Raising a lower bound with dressed operators: 8 electrons in 6 orbitals of diazirine

Diazirine (CH₂N₂, SMILES C1N=N1, with its heavy atoms numbered from the left). Bond lengths in Å: C–N2 1.44; N2–N3 1.22. We keep 8 electrons in 6 localized RHF/cc-pVDZ orbitals, and freeze the other 14. Filled in the mean field: 1 = σ(C–N2), 2 = sp(N2), 3 = sp(N3), 4 = π(N2–N3). Empty: 5 = π*(N2–N3), 6 = σ*(C–N2).

Let a_p and b_p remove an up and a down electron from orbital p, and E_pq = a_p†a_q + b_p†b_q. Then H = Σ h_pq E_pq + ½ Σ (pq|rs) (E_pq E_rs − δ_qr E_ps) is defined by these rounded integrals, with h_pq = h_qp and (pq|rs) = (qp|rs) = (rs|pq). Any others are set to zero. That can drop small repulsion integrals, apart from their mean field, which we add to h. With that and the rounding, this H is only a model of the active space. Energies are in millihartree.
h11 = −3945, h22 = −3917, h33 = −3556, h44 = −3776, h55 = −3575, h66 = −3042, h12 = −166, h13 = 145, h16 = 521, h23 = 5, h26 = 54, h36 = 24, h45 = −178
(11|11) = 698, (11|22) = 504, (11|33) = 306, (11|44) = 454, (11|55) = 460, (11|66) = 634, (22|22) = 778, (22|33) = 284, (22|44) = 468, (22|55) = 512, (22|66) = 500, (33|33) = 778, (33|44) = 468, (33|55) = 512, (33|66) = 305, (44|44) = 540, (44|55) = 548, (44|66) = 440, (55|55) = 587, (55|66) = 449, (66|66) = 629
(12|12) = 35, (14|14) = 20, (15|15) = 17, (16|16) = 166, (24|24) = 39, (25|25) = 60, (26|26) = 47, (34|34) = 39, (35|35) = 60, (45|45) = 171, (46|46) = 12, (56|56) = 15
(11|12) = 39, (11|13) = −26, (11|16) = −45, (11|26) = −53, (11|45) = 98, (22|12) = 13, (22|13) = −12, (22|16) = −162, (22|26) = 29, (22|45) = 164, (33|12) = −12, (33|16) = −16, (33|36) = −24, (33|45) = −164, (44|13) = −14, (44|16) = −78, (55|16) = −97, (66|12) = 19, (66|13) = −21, (66|16) = −23, (66|26) = −38, (66|45) = 89
(12|16) = −22, (12|26) = −35, (12|45) = 17, (14|15) = 17, (14|25) = 15, (14|56) = −14, (15|24) = 12, (15|25) = 15, (15|46) = −12, (15|56) = −15, (16|45) = −68, (24|25) = 47, (25|35) = −12, (34|35) = −47, (36|45) = 12, (46|56) = 12

E₀ is the lowest energy of this finite-basis H for 8 electrons with total spin 0. ⟨H⟩ is linear in the moments γ_pq = ⟨E_pq⟩ and Γ(pq|rs) = ⟨E_pq E_rs⟩ − δ_qr γ_ps, the spin-free one- and two-electron reduced density matrices (RDMs). As H is real, we can take the state to be real, with γ_pq = γ_qp and Γ(pq|rs) = Γ(rs|pq) = Γ(qp|sr). Minimizing ⟨H⟩ over all values of the moments that meet a chosen set of necessary conditions is a semidefinite program, and gives a lower bound (the variational 2-RDM method, or bootstrap).

Our operators are the excitations E_pq, the triplet excitations M_pq = √6 b_p†a_q, the singlet pairs S_pq = b_q a_p + b_p a_q, the triplet pairs T_pq = √6 a_q a_p, the hole pairs S† and T†, and c_p = √2 a_p and c†. The square roots only clear fractions. Averaging a state over all directions of its spin leaves γ and Γ unchanged, so we always do so, for trial states too. Then γ and Γ determine the averages of our operators' products. Normal ordering gives
⟨E_pq†E_rs⟩ = δ_pr γ_qs + Γ(qp|rs)
⟨M_pq†M_rs⟩ = 3δ_pr γ_qs − Γ(qp|rs) − 2Γ(qs|rp)
⟨S_pq†S_rs⟩ = Γ(pr|qs) + Γ(ps|qr)
⟨T_pq†T_rs⟩ = Γ(pr|qs) − Γ(ps|qr)
For holes, add 2δ_pq w_rs + 2δ_rs w_pq − δ_ps w_rq − δ_rq w_ps to each Γ(pq|rs), where w = δ − γ.

The N-representability conditions that we impose are:
- Sum rules, two for the number of electrons and one for the total spin: Σ γ_pp = 8, Σ_r Γ(pq|rr) = 7γ_pq and Σ_r Γ(pr|rq) = −2γ_pq.
- Box bounds: 0 ≤ γ_pp ≤ 2, 0 ≤ Γ(pp|qq) ≤ 4, and any other γ is within ±1 and Γ within ±2.
- ⟨A†A⟩ ≥ 0 for each single operator A above.
- The square O†O has ⟨O†O⟩ ≥ 0 for every real combination O of the operators in a chosen basis, so that their moment matrix ⟨A†B⟩ is positive semidefinite. It has a block for each type of operator, and the constant 1 counts as type E. Complete blocks give the P (S, T), Q (S†, T†) and G (E, M) conditions.

This H is small enough to diagonalize, so we do that first. To make a trial state, we take the main kets of the exact lowest state, and optimize and round their amplitudes. This trial state, which we don't normalize, gives an upper bound. In its kets, pq creates the singlet pair a_p†b_q† + a_q†b_p†, and pp creates a_p†b_p†.
ψ = 200|11 22 33 44⟩ − 41|11 22 33 55⟩ − 19|22 33 44 66⟩ − 8|11 22 44 55⟩ − 8|11 33 44 55⟩ − 5|11 33 44 66⟩ + 5|22 33 55 66⟩ + 4|16 22 33 45⟩ − 3|11 23 44 55⟩ − 3|14 22 33 56⟩ − 2|12 33 44 66⟩ − 2|22 33 44 55⟩ − |11 22 36 45⟩
Its energy is U ≈ −17989.134, and its correlation energy, counted from its first ket, is 65. The orbitals hold 1.98, 2.00, 2.00, 1.92, 0.09 and 0.02 electrons, each rounded separately. By the gap we mean U minus the lower bound, and by a gain or loss a rise or fall of the lower bound. We also solve with complete blocks beforehand, and use that bound and E₀ to judge our progress and decide when to stop.

We start with the operators that act only within orbitals {1, 6}, {2, 3} or {4, 5}:
Complete blocks: c, c†
Block E: 1, E11, E16, E22, E23, E32, E33, E44, E45, E54, E55, E61, E66
Block M: M11, M16, M22, M23, M32, M33, M44, M45, M54, M55, M61, M66
Block S: S11, S16, S22, S23, S33, S44, S45, S55, S66
Block S†: S11†, S16†, S22†, S23†, S33†, S44†, S45†, S55†, S66†
Block T: T16, T23, T45
Block T†: T16†, T23†, T45†
The bound is then −19871.

The solver's cost grows with the size of the moment matrix, so here we add dressed operators: fixed combinations of up to 5 terms, each of which takes only one row. To find candidates, we take the matrix that each block would have if it were complete, as 1 − θ times its value at the minimizer plus θ times its value in ψ. We search it for small submatrices with a negative eigenvalue, and round the lowest eigenvectors of the most promising. There are three ways to use each: imposing only its own square, adding it to the basis as one operator, so that it can mix with the others in its block, and adding each of its terms separately. Each way includes the one before. At each step we try each candidate as one operator, and keep the one that gains most. Afterwards we compare the three ways for the winner and a random sample of the others. Choices are made before rounding, and ties or very near ties are broken arbitrarily. Gains, losses and computed bounds follow from the rounded gaps, so a very small gain or loss shows as zero. Moments, matrix entries, weights and other diagnostics are each rounded from unrounded values, so they can disagree in the last digits, or show as zero when small. Numbers are computed in floating point unless they are called proved. Proved bounds are rounded outwards, and the windows between them come from the printed numbers, as do percentages. By the minimizer we mean the optimal moments, taken near their analytic centre if they aren't unique.

The dual solution is a certificate: it writes ⟨H⟩ as the bound plus nonnegative terms, such as weighted squares. A term's slack is its value in ψ, so the slacks add up to the gap and show where the bound, or ψ, falls short. In a tight certificate, an operator's square can therefore have a large weight only if the operator nearly annihilates ψ. A certificate's split into squares isn't unique, so squares that we quote in different places can come from different splits.

Step 1. The gap is 1882. We try 18 candidates, and show 4.
Terms with most slack, taking at most one from each block: 106(2 − Γ(11|26)) has 212; 76(2 − Γ(26|66)) has 152.
The off-diagonal moments that lower the minimizer's energy most, relative to ψ, are Γ(11|26) = 2 (0.00 in ψ; coefficient −106 in ⟨H⟩, counting every term with this moment), Γ(11|12) = −2 (0.00 in ψ; coefficient 78 in ⟨H⟩), Γ(26|66) = 2 (0.00 in ψ; coefficient −76 in ⟨H⟩) and Γ(22|26) = −2 (0.00 in ψ; coefficient 58 in ⟨H⟩).
The minimizer has Γ(11|12) = −2 (0.00 in ψ; coefficient 78 in ⟨H⟩) and Γ(11|26) = 2 (0.00 in ψ; coefficient −106 in ⟨H⟩). For A = M12, B = M11 and C = M16,
⟨A†A⟩ = 3γ22 − 2Γ(11|22) − Γ(12|21) = 0.04
⟨A†B⟩ = 3γ12 − 3Γ(11|12) = 6.06, ⟨B†B⟩ = 3γ11 − 3Γ(11|11) = 0.02
⟨A†C⟩ = 3γ26 − 2Γ(11|26) − Γ(12|61) = −6.78, ⟨B†C⟩ = 3γ16 − 3Γ(11|16) = −0.01, ⟨C†C⟩ = 3γ66 − 2Γ(11|66) − Γ(16|61) = 0.12
So O = A − 0.7B + 0.7C has ⟨O†O⟩ = −18, against 0.1 in ψ.
θ | O | ⟨O†O⟩ | in ψ | gain from its square | as one operator | as separate terms
0 | M12 − 0.7 M11 + 0.7 M16 | −18 | 0.1 | 324 | 753 | 753
0 | S26 − S66 | −7.9 | 0.06 | 150 | 341 | 341
0.7 | S12† − S16† | −8.5 | 0.01 | 193 | 552 | 552
0 | T16 + 0.9 T26 − 0.4 T36 | −8.6 | 0.08 | 95 | 96 | 97
We keep M12 − 0.7 M11 + 0.7 M16. Since M16 puts an electron into the nearly full σ(C–N2), it nearly annihilates ψ, and its square averages to only 0.056 there.

Step 2. The gap is 1129. We try 19 candidates, and show 5.
Terms with most slack: 76(2 − Γ(26|66)) has 152; 58(2 + Γ(22|26)) has 116; 48(2 − Γ(33|36)) has 96.
Off the diagonal, the energy is lowered most by Γ(26|66) = 2 (0.00 in ψ; coefficient −76 in ⟨H⟩), Γ(11|26) = 1.39 (0.00 in ψ; coefficient −106 in ⟨H⟩) and Γ(22|26) = −2 (0.00 in ψ; coefficient 58 in ⟨H⟩).
The minimizer has Γ(26|66) = 2 (0.00 in ψ; coefficient −76 in ⟨H⟩), Γ(22|26) = −2 (0.00 in ψ; coefficient 58 in ⟨H⟩), Γ(22|22) = 1.94, Γ(22|66) = 0.16, Γ(26|26) = −0.12, Γ(26|62) = −0.08 and Γ(66|66) = 0.08. For O = S26 − 0.8 S66 + 0.4 S22,
⟨O†O⟩ = [Γ(22|66) + Γ(26|62)] + 1.28Γ(66|66) + 0.32Γ(22|22) − 3.2Γ(26|66) + 1.6Γ(22|26) − 1.28Γ(26|26) = 0.08 + 0.10 + 0.62 − 6.40 − 3.20 + 0.15 = −8.65, against 0.75 in ψ.
θ | O | ⟨O†O⟩ | in ψ | gain from its square | as one operator | as separate terms
0.7 | M33 − 0.8 M11 − 0.8 M13 − 0.8 M31 + 0.6 M36 | −44 | 0.1 | 108 | 111 | 288
0 | M26 + M66 | −12 | <0.1 | 152 | 389 | 389
0 | S26 − 0.8 S66 + 0.4 S22 | −8.7 | 0.75 | 204 | 358 | 358
0.7 | T16 + 0.7 T26 − 0.6 T36 | −7.3 | 0.07 | 55 | 58 | 99
0 | T16† − 0.6 T12† + 0.6 T26† − 0.5 T36† | −10 | <0.1 | 35 | 36 | 127
We keep M26 + M66. Since M26 puts an electron into the nearly full sp(N2), it nearly annihilates ψ, and its square averages to only 0.0041 there.

Step 3. The gap is 740. We try 20 candidates, and show 5.
Slack in each block or other part of the certificate, leaving out any that rounds to zero: box bounds 682, E 11, M 27, S 2, S† 8, c† 10.
Terms with most slack: 48(2 − Γ(33|36)) has 96; 30(2 + Γ(14|25)) has 60.
The minimizer has Γ(12|44) = −2 (0.00 in ψ; coefficient 0 in ⟨H⟩) and Γ(14|42) = 1.01 (0.00 in ψ; coefficient 0 in ⟨H⟩). For A = T14† and B = T24†,
⟨A†A⟩ = 6 − 3γ11 − 3γ44 + Γ(11|44) − Γ(14|41) = 0
⟨A†B⟩ = −3γ12 + Γ(12|44) − Γ(14|42) = −3.23, ⟨B†B⟩ = 6 − 3γ22 − 3γ44 + Γ(22|44) − Γ(24|42) = 0.00
So O = A + B has ⟨O†O⟩ = −6.5, against 0.01 in ψ.
θ | O | ⟨O†O⟩ | in ψ | gain from its square | as one operator | as separate terms
0 | E45 + 0.7 E21 + 0.7 E36 | −5.4 | 0.09 | 86 | 233 | 352
0 | M33 + M36 | −13 | <0.1 | 103 | 117 | 117
0 | M33 − 0.7 M31 + 0.7 M36 | −18 | <0.1 | 136 | 141 | 260
0.7 | S35 + 0.8 S15 + 0.6 S46 | −6.2 | 0.15 | 0 | 0 | 0
0 | T14† + T24† | −6.5 | 0.01 | 32 | 32 | 32
We keep E45 + 0.7 E21 + 0.7 E36.

Step 4. The gap is 507. We try 23 candidates, and show 5.
Off the diagonal, the energy is lowered most by Γ(11|13) = 2 (0.00 in ψ; coefficient −52 in ⟨H⟩), Γ(33|36) = 2 (0.00 in ψ; coefficient −48 in ⟨H⟩), Γ(13|66) = 2 (0.00 in ψ; coefficient −42 in ⟨H⟩) and Γ(14|25) = −2 (0.00 in ψ; coefficient 30 in ⟨H⟩).
The minimizer has Γ(14|25) = −2 (0.00 in ψ; coefficient 30 in ⟨H⟩), Γ(15|24) = −2 (0.00 in ψ; coefficient 24 in ⟨H⟩), γ22 = 1.95, γ55 = 0.19, Γ(11|55) = 0.32, Γ(15|51) = −0.16, Γ(22|44) = 3.68 and Γ(24|42) = −1.84. For O = M15 − M42,
⟨O†O⟩ = [3γ55 − 2Γ(11|55) − Γ(15|51)] + [3γ22 − 2Γ(22|44) − Γ(24|42)] + 2[2Γ(14|25) + Γ(15|24)] = 0.09 + 0.33 − 12.00 = −11.58, against 0.3 in ψ.
θ | O | ⟨O†O⟩ | in ψ | gain from its square | as one operator | as separate terms
0.7 | E23 − 0.7 E21 + 0.7 E36 | −5.4 | 0.01 | 4 | 119 | 119
0 | M25 − M41 | −12 | 0.3 | 69 | 69 | 69
0 | M15 − M42 | −12 | 0.3 | 86 | 86 | 86
0 | M33 − 0.7 M13 + 0.7 M36 | −17 | <0.1 | 104 | 137 | 206
0 | S12† + S45† | −8.0 | 0.01 | 96 | 185 | 185
We keep S12† + S45†.

Step 5. The gap is 322. We try 24 candidates, and show 5.
Terms with most slack: 28(2 + Γ(13|33)) has 56; 28(2 + Γ(13|55)) has 56; 24(2 − Γ(11|13)) has 48.
Off the diagonal, the energy is lowered most by Γ(11|13) = 2 (0.00 in ψ; coefficient −52 in ⟨H⟩), Γ(33|36) = 2 (0.00 in ψ; coefficient −48 in ⟨H⟩), Γ(13|66) = 2 (0.00 in ψ; coefficient −42 in ⟨H⟩) and Γ(14|25) = −1.99 (0.00 in ψ; coefficient 30 in ⟨H⟩).
The minimizer has Γ(36|55) = −2 (0.00 in ψ; coefficient 0 in ⟨H⟩), Γ(35|56) = −0.65 (0.00 in ψ; coefficient 0 in ⟨H⟩), Γ(33|55) = 0.25, Γ(35|53) = −0.12, Γ(55|66) = 0.07 and Γ(56|65) = −0.03. For O = S35 + S56,
⟨O†O⟩ = [Γ(33|55) + Γ(35|53)] + [Γ(55|66) + Γ(56|65)] + 2[Γ(35|56) + Γ(36|55)] = 0.13 + 0.04 − 5.30 = −5.13, against 0.09 in ψ.
θ | O | ⟨O†O⟩ | in ψ | gain from its square | as one operator | as separate terms
0 | E31 − 0.7 E11 + 0.7 E33 | −5.6 | 0.03 | 100 | 237 | 237
0 | S35 + S56 | −5.1 | 0.09 | 0 | 0 | 0
0 | T25† − 0.9 T15† − 0.7 T14† + 0.5 T24† | −12 | 0.1 | 23 | 23 | 91
0 | T12† + T45† | −8.0 | <0.01 | 12 | 20 | 20
0.7 | T25† − 0.8 T15† − 0.7 T14† + 0.5 T24† | −11 | 0.1 | 21 | 21 | 91
We keep E31 − 0.7 E11 + 0.7 E33. To see why E11 and E33 go together, note that E11|11 22 33 44⟩ = E33|11 22 33 44⟩. So this ket of ψ is annihilated by E11 − E33. Its square averages to 0.047 in ψ, against 4.0 for E11 alone.

Step 6. The gap is 84.7. We try 23 candidates, and show 5.
Terms with most slack: 11(2 − Γ(12|55)) has 23; the square of M12 + 0.65 M22 − 0.44 M16 − 0.2 M32 + … with weight 67 has 14.
Off the diagonal, the energy is lowered most by Γ(14|25) = −1.99 (0.00 in ψ; coefficient 30 in ⟨H⟩), Γ(11|26) = 0.45 (0.00 in ψ; coefficient −106 in ⟨H⟩), Γ(36|45) = −2 (−0.02 in ψ; coefficient 24 in ⟨H⟩) and Γ(36|54) = −1.95 (0.00 in ψ; coefficient 24 in ⟨H⟩).
The minimizer has Γ(36|55) = −2 (0.00 in ψ; coefficient 0 in ⟨H⟩), Γ(33|55) = 0.24, Γ(35|53) = −0.12, Γ(35|56) = 0.00, Γ(55|66) = 0.10 and Γ(56|65) = −0.05. For O = S35 + S56,
⟨O†O⟩ = [Γ(33|55) + Γ(35|53)] + [Γ(55|66) + Γ(56|65)] + 2[Γ(35|56) + Γ(36|55)] = 0.12 + 0.05 − 4.00 = −3.83, against 0.09 in ψ.
θ | O | ⟨O†O⟩ | in ψ | gain from its square | as one operator | as separate terms
0.7 | E45 + E55 − 0.9 E21 + 0.9 E36 − 0.8 E12 | −20 | 0.3 | 24.1 | 47.3 | 52.1
0 | E45 − 0.7 E21 + 0.7 E36 | −5.4 | 0.09 | 3.8 | 49.1 | 49.1
0.7 | E45 − 0.8 E21 + 0.7 E36 | −5.8 | 0.10 | 3.9 | 49.1 | 49.1
0 | S35 + S56 | −3.8 | 0.09 | 0.0 | 0.0 | 0.0
0.7 | S56 + 0.9 S35 | −3.5 | 0.08 | 0.0 | 0.0 | 0.0
We keep E45 − 0.7 E21 + 0.7 E36.

Step 7. The gap is 35.6. We try 14 candidates, and show 5.
Terms with most slack: 6.0(2 − Γ(15|24)) has 12; the square of M12 + 0.48 M22 − 0.44 M16 − 0.27 M55 + … with weight 51 has 10.
The minimizer has Γ(14|25) = −1.99 (0.00 in ψ; coefficient 30 in ⟨H⟩), γ11 = 1.96, γ55 = 0.12, Γ(14|41) = −1.87 and Γ(25|52) = −0.11. For O = E25 + E41,
⟨O†O⟩ = [γ55 + Γ(25|52)] + [γ11 + Γ(14|41)] + 2Γ(14|25) = 0.01 + 0.09 − 3.98 = −3.88, against 0.09 in ψ.
θ | O | ⟨O†O⟩ | in ψ | gain from its square | as one operator | as separate terms
0 | E25 + E41 | −3.9 | 0.09 | 11.7 | 11.7 | 11.8
0.7 | E25 + 0.9 E41 | −3.5 | 0.07 | 11.7 | 11.7 | 11.8
0 | M15 − 0.9 M42 | −3.3 | 0.22 | 10.7 | 10.7 | 10.8
0 | T45 + 0.5 T12 | −2.5 | 1.5 | 7.4 | 10.5 | 10.5
0 | T12† + T45† | −8.0 | <0.01 | 12.0 | 15.3 | 15.3
We keep T12† + T45†.

If a square averages to −v at the minimizer, forcing it up to zero should raise the bound by about kv²/2, where k is its stiffness. A new operator often gains more than that, since it allows other squares too. One extra solve gives the stiffness of every square: 1/k = gᵀ(∇²Φ)⁻¹g, where g is the gradient of that average with respect to the independent moments, and Φ = −μ Σ log det is the interior-point solver's barrier, summed over the blocks and scalar inequalities, at the central path's point with μ = gap/200. These estimates can be a poor guide, so we leave them out at steps where box bounds account for much of the gap, and out of a step's table if that has an estimate far above the gap.

Step 8. The gap is 20.25. We try 10 candidates, and show 4.
Slack by part: single operators 0.1, E 6.5, M 9.9, S 0.7, S† 2.8, T† 0.3.
Terms with most slack: the square of M12 − 0.78 M16 + 0.53 M22 − 0.24 M32 + … with weight 52 has 9; the square of E16 − 0.71 E22 − 0.69 E36 + 3.25 + … with weight 91 has 2.9.
Off the diagonal, the energy is lowered most by Γ(11|26) = 0.18 (0.00 in ψ; coefficient −106 in ⟨H⟩), Γ(16|45) = 0.17 (0.11 in ψ; coefficient −136 in ⟨H⟩), Γ(15|42) = −0.33 (0.00 in ψ; coefficient 24 in ⟨H⟩) and Γ(33|45) = 0.023 (0.000 in ψ; coefficient −328 in ⟨H⟩).
The minimizer has Γ(26|55) = 0.09 (0.00 in ψ; coefficient 0 in ⟨H⟩) and Γ(15|42) = −0.33 (0.00 in ψ; coefficient 24 in ⟨H⟩). For A = S56, B = S25 and C = S14,
⟨A†A⟩ = Γ(55|66) + Γ(56|65) = 0.037
⟨A†B⟩ = Γ(25|56) + Γ(26|55) = 0.039, ⟨B†B⟩ = Γ(22|55) + Γ(25|52) = 0.11
⟨A†C⟩ = Γ(15|46) + Γ(16|45) = 0.21, ⟨B†C⟩ = Γ(12|45) + Γ(15|42) = −0.31, ⟨C†C⟩ = Γ(11|44) + Γ(14|41) = 1.88
So O = A − 0.7B − 0.2C has ⟨O†O⟩ = −0.059, against 0.086 in ψ.
θ | O | ⟨O†O⟩ | in ψ | k | kv²/2 | gain from its square | as one operator | as separate terms
0 | E15 + E24 | −0.60 | 0.006 | 46 | 8.3 | 5.32 | 5.32 | 5.35
0 | M21 − M45 + 0.2 M54 | −1.2 | 0.02 | 13 | 9.4 | 5.40 | 7.36 | 7.36
0 | S56 − 0.7 S25 − 0.2 S14 | −0.059 | 0.086 | 0.26 | <0.01 | 0.00 | 0.00 | 0.00
0 | T16 − 0.1 T26 − 0.05 T12 | −0.011 | 0.020 | 800 | 0.05 | 0.05 | 0.08 | 0.09
We keep M21 − M45 + 0.2 M54. Note that M45|11 22 33 55⟩ = −M54|11 22 33 44⟩. These kets have amplitudes −41 and 200 in ψ, so they cancel in M45 − 0.2 M54. Its square averages to 0.0019 in ψ, against 0.24 for M45 alone.

Step 9. The gap is 12.89. We try 19 candidates, and show 5.
Terms with most slack: the square of E16 − 0.73 E36 − 0.68 E11 + 3.11 + … with weight 107 has 2.2; the square of M16 − 0.32 M21 − 0.3 M11 − 0.24 M66 + … with weight 82 has 1.6.
The minimizer has Γ(12|66) = 0.019 (0.005 in ψ; coefficient 38 in ⟨H⟩) and Γ(16|62) = −0.009 (−0.002 in ψ; coefficient 0 in ⟨H⟩). For A = T16, B = T26 and C = T12,
⟨A†A⟩ = Γ(11|66) − Γ(16|61) = 0.0092
⟨A†B⟩ = Γ(12|66) − Γ(16|62) = 0.0287, ⟨B†B⟩ = Γ(22|66) − Γ(26|62) = 0.093
⟨A†C⟩ = Γ(11|26) − Γ(12|61) = 0.127, ⟨B†C⟩ = Γ(12|26) − Γ(16|22) = −0.02, ⟨C†C⟩ = Γ(11|22) − Γ(12|21) = 5.86
So O = A − 0.3B − 0.02C has ⟨O†O⟩ = −0.0026, against 0.010 in ψ.
θ | O | ⟨O†O⟩ | in ψ | k | kv²/2 | gain from its square | as one operator | as separate terms
0 | E56 − 0.6 E41 | −0.063 | 0.020 | 870 | 1.7 | 1.77 | 1.77 | 1.78
0.7 | E14 + E56 − 0.5 E25 − 0.5 E41 − 0.5 E65 | −0.17 | 0.028 | 0.031 | <0.01 | 0.00 | 0.00 | 2.00
0 | S14† − S34† − 0.2 S56† | −0.17 | 0.040 | 0.015 | <0.01 | 0.00 | 0.00 | 0.46
0 | T16 − 0.3 T26 − 0.02 T12 | −0.0026 | 0.010 | 2100 | 0.01 | 0.02 | 0.02 | 0.02
0.7 | T24† + 0.7 T15† − 0.3 T46† | −0.16 | 0.026 | 0.10 | <0.01 | 0.00 | 0.00 | 0.41
We keep E56 − 0.6 E41.

Step 10. The gap is 11.12. We try 24 candidates, and show 6.
Slack by part: single operators 0.2, E 6.0, M 2.2, S 0.5, S† 1.9, T† 0.3.
The minimizer has Γ(14|43) = 0.028 (0.000 in ψ; coefficient 0 in ⟨H⟩) and Γ(11|44) = 3.75 (3.79 in ψ). For A = S14† and B = S34†,
⟨A†A⟩ = 2 − γ11 − γ44 + Γ(11|44) + Γ(14|41) = 0.00
⟨A†B⟩ = −γ13 + Γ(13|44) + Γ(14|43) = 0.048, ⟨B†B⟩ = 2 − γ33 − γ44 + Γ(33|44) + Γ(34|43) = 0
So O = A − B has ⟨O†O⟩ = −0.10, against 0.007 in ψ.
θ | O | ⟨O†O⟩ | in ψ | k | kv²/2 | gain from its square | as one operator | as separate terms
0 | E45 + 0.8 E12 + 0.2 E54 + 0.1 E63 | −0.086 | 0.037 | 78 | 0.29 | 0.32 | 0.90 | 1.78
0.7 | E35 − 0.9 E15 − 0.7 E25 + 0.1 E53 − 0.06 E52 | −0.082 | 0.0067 | 0.017 | <0.01 | 0.00 | 0.00 | 0.51
0.7 | E35 − 0.9 E15 + 0.05 E53 | −0.040 | 0.0019 | 0.017 | <0.01 | 0.00 | 0.00 | 0.20
0.7 | M31 + 0.8 M44 − 0.6 M11 − 0.5 M66 + 0.3 M13 | −0.22 | 0.028 | 0.0032 | <0.01 | 0.00 | 0.60 | 0.79
0 | S14† − S34† | −0.10 | 0.007 | 0.014 | <0.01 | 0.00 | 0.00 | 0.00
0 | T24† + 0.8 T15† | −0.13 | 0.037 | 29 | 0.25 | 0.29 | 0.29 | 0.38
We keep E45 + 0.8 E12 + 0.2 E54 + 0.1 E63. Note that E45|11 22 33 55⟩ = E54|11 22 33 44⟩. These kets have amplitudes −41 and 200 in ψ, so they cancel in E45 + 0.2 E54. Its square averages to 0.0063 in ψ, against 0.086 for E45 alone.

Step 11. The gap is 10.22. We try 23 candidates, and show 5.
The minimizer has Γ(15|53) = 0.026 (0.000 in ψ; coefficient 0 in ⟨H⟩), Γ(15|51) = −0.112 (−0.090 in ψ; coefficient 17 in ⟨H⟩), Γ(35|53) = −0.107 (−0.088 in ψ; coefficient 60 in ⟨H⟩) and γ55 = 0.117. For O = E15 − 0.9 E35,
⟨O†O⟩ = [γ55 + Γ(15|51)] + 0.81[γ55 + Γ(35|53)] − 1.8Γ(15|53) = 0.005 + 0.008 − 0.047 = −0.034, against 0.0043 in ψ.
θ | O | ⟨O†O⟩ | in ψ | k | kv²/2 | gain from its square | as one operator | as separate terms
0 | E15 − 0.9 E35 | −0.034 | 0.0043 | 0.016 | <0.01 | 0.00 | 0.00 | 0.20
0 | M31 + M44 − 0.7 M11 + 0.5 M13 | −0.24 | 0.053 | 0.0014 | <0.01 | 0.00 | 0.55 | 0.76
0 | S14† − S34† | −0.093 | 0.0069 | 0.013 | <0.01 | 0.00 | 0.00 | 0.00
0 | S34† − S35† | −0.033 | 0.0001 | 800 | 0.44 | 0.91 | 0.91 | 0.91
0.7 | S34† − 0.8 S14† | −0.075 | 0.0046 | 0.020 | <0.01 | 0.00 | 0.00 | 0.00
We keep S34† − S35†.

Step 12. The gap is 9.31. We try 22 candidates, and show 5.
Terms with most slack: the square of E16 − 0.94 E22 − 0.66 E55 + 3.95 + … with weight 133 has 1.5; the square of M12 + 0.94 M21 − 0.9 M55 − 0.85 M66 + … with weight 19 has 1.0; the square of S33† + 0.88 S22† + 0.73 S12† − 0.5 S23† + … with weight 90 has 1.0.
The minimizer has Γ(11|13) = −0.019 (0.001 in ψ; coefficient −52 in ⟨H⟩), γ11 = 1.971, Γ(11|11) = 1.966, Γ(11|33) = 3.936 and Γ(13|31) = −1.97. For O = M31 − 0.9 M11,
⟨O†O⟩ = [3γ11 − 2Γ(11|33) − Γ(13|31)] + 0.81[3γ11 − 3Γ(11|11)] + 5.4Γ(11|13) = 0.011 + 0.012 − 0.103 = −0.080, against 0.022 in ψ.
θ | O | ⟨O†O⟩ | in ψ | k | kv²/2 | gain from its square | as one operator | as separate terms
0 | M31 − 0.7 M11 + 0.7 M44 + 0.5 M13 + 0.5 M55 | −0.20 | 0.038 | 0.032 | <0.01 | 0.00 | 0.56 | 0.70
0 | M31 − 0.9 M11 | −0.080 | 0.022 | 45 | 0.14 | 0.19 | 0.53 | 0.53
0.7 | S66 + 0.1 S11 − 0.04 S12 + 0.03 S22 | −0.0058 | 0.0016 | 12000 | 0.20 | 0.19 | 0.66 | 0.66
0.7 | S66 + 0.1 S11 − 0.04 S12 + 0.03 S22 − 0.03 S55 | −0.0067 | 0.0018 | 14000 | 0.31 | 0.29 | 0.66 | 0.66
0.7 | S14† − 0.9 S34† − 0.1 S56† | −0.091 | 0.0047 | 0.014 | <0.01 | 0.00 | 0.00 | 0.29
We keep S66 + 0.1 S11 − 0.04 S12 + 0.03 S22. Note that S66|22 33 44 66⟩ = S11|11 22 33 44⟩. These kets have amplitudes −19 and 200 in ψ, so they cancel in S66 + 0.095 S11. Its square averages to 0.0034 in ψ, against 0.040 for S66 alone.

Step 13. The gap is 8.65. We try 23 candidates, and show 6.
The minimizer has γ13 = −0.012 (0.001 in ψ; coefficient 290 in ⟨H⟩) and γ66 = 0.031 (0.023 in ψ). For A = T16† and B = T36†,
⟨A†A⟩ = 6 − 3γ11 − 3γ66 + Γ(11|66) − Γ(16|61) = 0
⟨A†B⟩ = −3γ13 + Γ(13|66) − Γ(16|63) = 0.040, ⟨B†B⟩ = 6 − 3γ33 − 3γ66 + Γ(33|66) − Γ(36|63) = 0.01
So O = A − 0.9B has ⟨O†O⟩ = −0.064, against 0.010 in ψ.
θ | O | ⟨O†O⟩ | in ψ | k | kv²/2 | gain from its square | as one operator | as separate terms
0.7 | E35 − 0.9 E15 + 0.05 E53 | −0.041 | 0.0019 | 0.013 | <0.01 | 0.00 | 0.00 | 0.06
0 | E15 − 0.9 E35 | −0.034 | 0.0043 | 0.013 | <0.01 | 0.00 | 0.00 | 0.06
0.7 | M31 + 0.7 M44 + 0.7 M55 − 0.6 M11 + 0.3 M13 | −0.20 | 0.026 | 13 | 0.26 | 0.34 | 0.58 | 0.68
0 | S56 − 0.1 S14 + 0.06 S34 | −0.010 | 0.011 | 1.5 | <0.01 | 0.00 | 0.00 | 0.01
0 | S14† − S34† | −0.066 | 0.0069 | 0.011 | <0.01 | 0.00 | 0.00 | 0.00
0 | T16† − 0.9 T36† | −0.064 | 0.010 | 200 | 0.41 | 0.45 | 0.57 | 0.57
We keep M31 + 0.7 M44 + 0.7 M55 − 0.6 M11 + 0.3 M13.

With 13 dressed operators, the bound is −17997.20 and the gap is 8.07. We stop here to keep the program small. The operators' squares alone would leave a gap of 965, and their separate terms (17 new operators) would leave 7.51.
For comparison, a greedy search with up to 13 plain operators picks these, with the gap after each: M12 → 1129; M26 → 740; E31 → 532; E36 → 332; S12† → 151.8; E21 → 35.6; T12† → 20.25; M21 → 12.89; E63 → 11.50; E12 → 10.44; M62 → 9.56; M13 → 9.04; M31 → 8.76.

Completing every block, which gives all of P, Q and G, would leave a gap of 3.60. Adding the T1 and T2 conditions as well, ⟨O†O + OO†⟩ ≥ 0 for every cubic O, would leave 0.761.

The sum-of-squares certificate for the conditions that we chose, rounded to rational numbers and verified in exact arithmetic, proves E₀ ≥ −17997.21. These are some of its main squares:
weight | operator | slack
363 | E16 − 0.23 E22 − 0.17 E55 + 0.7 + … | 0.7
116 | E22 + 0.9 E66 + 0.88 E11 − 5.57 + … | 0.5
99 | E45 − 0.85 E36 + 0.72 E22 − 2.83 + … | 0.6
46 | E31 − 0.92 E45 − 0.7 E11 − 1 + … | 1.0
40 | E22 + 0.76 E45 + 0.61 E55 − 3.06 + … | 0.4
15 | M45 + 0.6 M21 − 0.42 M23 − 0.33 M32 + … | 0.3
The sum E11 + E66 counts the electrons in σ(C–N2) and σ*(C–N2) together, and that number fluctuates much less than its parts: its variance is 0.0030 in ψ, against 0.043 for E66 alone.

With the trial state, we have proved −17997.21 ≤ E₀ ≤ −17989.13, a window of 8.08, or 12% of ψ's correlation energy. Our earlier diagonalization gave E₀ ≈ −17989.83, so the lower bound is off by 7.38 and the upper by 0.70.